Free energy of a mixed-spin Heisenberg cluster of seven sites

Quantum spins a, c, d, e, f, g of size 1/2 and b of size 5/2 have H = ΣJ S·S′ = a·b + b·c + b·d + b·e + b·g + 2 (a·c + c·d + d·e + e·f + f·g). With ħ and Boltzmann's constant 1, bound F = −T ln Z at T = 2.

Bounds are rounded outwards (lower ones down, upper ones up), and the gaps between them come from the printed numbers.

There are 2⁶ × 6 = 384 states. With X = S(S + 1) = 3/4 and 35/4, the means mₙ of Hⁿ over them are m₁ = 0, m₂ = ΣJ²XX′/3 = (5×(3/4)×(35/4) + 5×4×(3/4)²)/3 = 235/16 and, with three triangles, abc, bcd and bde, m₃ = (2/3)ΣΠ(JX) − ΣJ³XX′/6 = (2/3)(3×315/32) − (885/16)/6 = 335/32. Exact integer traces give the next ones as 143709/256, 249655/256, 124020967/4096, 660011765/8192.

Adding angular momenta, b·(a + c + d + e + g) ≥ −35/4, 2 c·(a + d) ≥ −2, 2 e·(d + f) ≥ −2 and 2 f·g ≥ −3/2, so H ≥ −57/4. Parallel spins give the ceiling 35/4.

Z/384 is the mean over the spectrum of φ(x) = exp(−(1/2)x), whose derivatives alternate in sign. A Gauss, Radau or Lobatto rule replaces the spectrum by a few weighted nodes with the same first K moments. It fixes none, one or both of those two ends as nodes, and the others are the roots of an orthogonal polynomial. By Hermite's remainder it overestimates Z if it has a node at −57/4, and otherwise underestimates it.
K = 2: Radau gives (235/3484) φ(−57/4) + 0.9325 φ(235/228) ≈ 83.82 + 0.56, so F ≥ −20.772.
   Radau gives (245/292) φ(−47/28) + (47/292) φ(35/4) ≈ 1.942 + 0.002, so F ≤ −13.230.
K = 3: Lobatto gives 0.02407 φ(−57/4) + 0.8556 φ(−73/88) + 0.1203 φ(35/4) ≈ 29.91 + 1.30 + 0.002, so F ≥ −18.783.
   Gauss, from the roots of 752x² − 536x − 11045, gives 0.54630 φ(−3.4926) + 0.4537 φ(4.205) ≈ 3.132 + 0.055, so F ≤ −14.219.
K = 4: Radau, from the roots of x² − 2.3654x − 12.984, gives 0.0076117 φ(−57/4) + 0.63664 φ(−2.6098) + 0.35575 φ(4.975) ≈ 9.459 + 2.347 + 0.030, so F ≥ −16.844.
   Radau, from the roots of 83680x² + 243364x − 720429, gives 0.3468 φ(−4.729) + 0.5881 φ(1.821) + 0.06508 φ(35/4) ≈ 3.690 + 0.237 + 0.001, so F ≤ −14.637.
K = 5: Lobatto, from the roots of x² + 1.54098x − 9.74356, gives 0.0025772 φ(−57/4) + 0.42846 φ(−3.9856) + 0.5129 φ(2.445) + 0.05607 φ(35/4) ≈ 3.203 + 3.143 + 0.151 + 0.001, so F ≥ −15.645.
   Gauss, from the roots of x³ − 1.246x² − 37.33x + 7.830, gives 0.2239 φ(−5.631) + 0.60605 φ(0.2085) + 0.17008 φ(6.668) ≈ 3.739 + 0.546 + 0.006, so F ≤ −14.814.
K = 6: Radau, from the roots of x³ − 3.08995x² − 32.9705x + 31.7738, gives 0.0010403 φ(−57/4) + 0.2968 φ(−4.921) + 0.5670 φ(0.9090) + 0.1352 φ(7.102) ≈ 1.293 + 3.476 + 0.360 + 0.004, so F ≥ −15.173.
   Radau, from the roots of x³ + 4.02265x² − 22.0101x − 37.5284, gives 0.1290 φ(−6.516) + 0.5189 φ(−1.457) + 0.3093 φ(3.951) + 0.04282 φ(35/4) ≈ 3.354 + 1.075 + 0.043 + 0.001, so F ≤ −14.897.

Twenty traces took 0.04 s. Gaps are relative to −T ln 384 − F, which is 3.03 at the last row's midpoint, and K = 11 is skipped.
K | F ≥ | F ≤ | gap
6 | −15.173 | −14.897 | 9.1%
7 | −14.979 | −14.917 | 2.0%
8 | −14.942 | −14.925 | 0.56%
9 | −14.9301 | −14.9272 | 0.096%
10 | −14.92831 | −14.92771 | 0.020%
12 | −14.927802 | −14.927787 | 0.00050%
13 | −14.9277906 | −14.9277889 | 5.6×10⁻⁵%
For the lower bound at K = 6, the bond-by-bond floor −65/4 gives −15.309, and the floor −8.52 from a certified diagonalization gives −14.963.

The susceptibility has χT = tr M²e^(−H/T)/Z, with M = ΣSᶻ. The same rules bound that trace, on the spectrum weighted by M², and it is divided by the opposite bound on Z. The mean of M² over all states is ΣX/3 = 53/12, that of M²H is (2/9)ΣJXX′ = 205/24, and higher powers of H give 15347/192, 74885/192, 11252345/3072, 147343615/6144. With K = 12:
T | F ≥ | F ≤ | χT ≥ | χT ≤
8 | −48.490 | −48.489 | 3.472 | 3.473
4 | −25.491 | −25.490 | 2.770 | 2.771
2 | −14.928 | −14.927 | 1.909 | 1.910
1 | −10.76 | −10.74 | 1.20 | 1.25
1/2 | −10.65 | −9.34 | 0.06 | no useful bound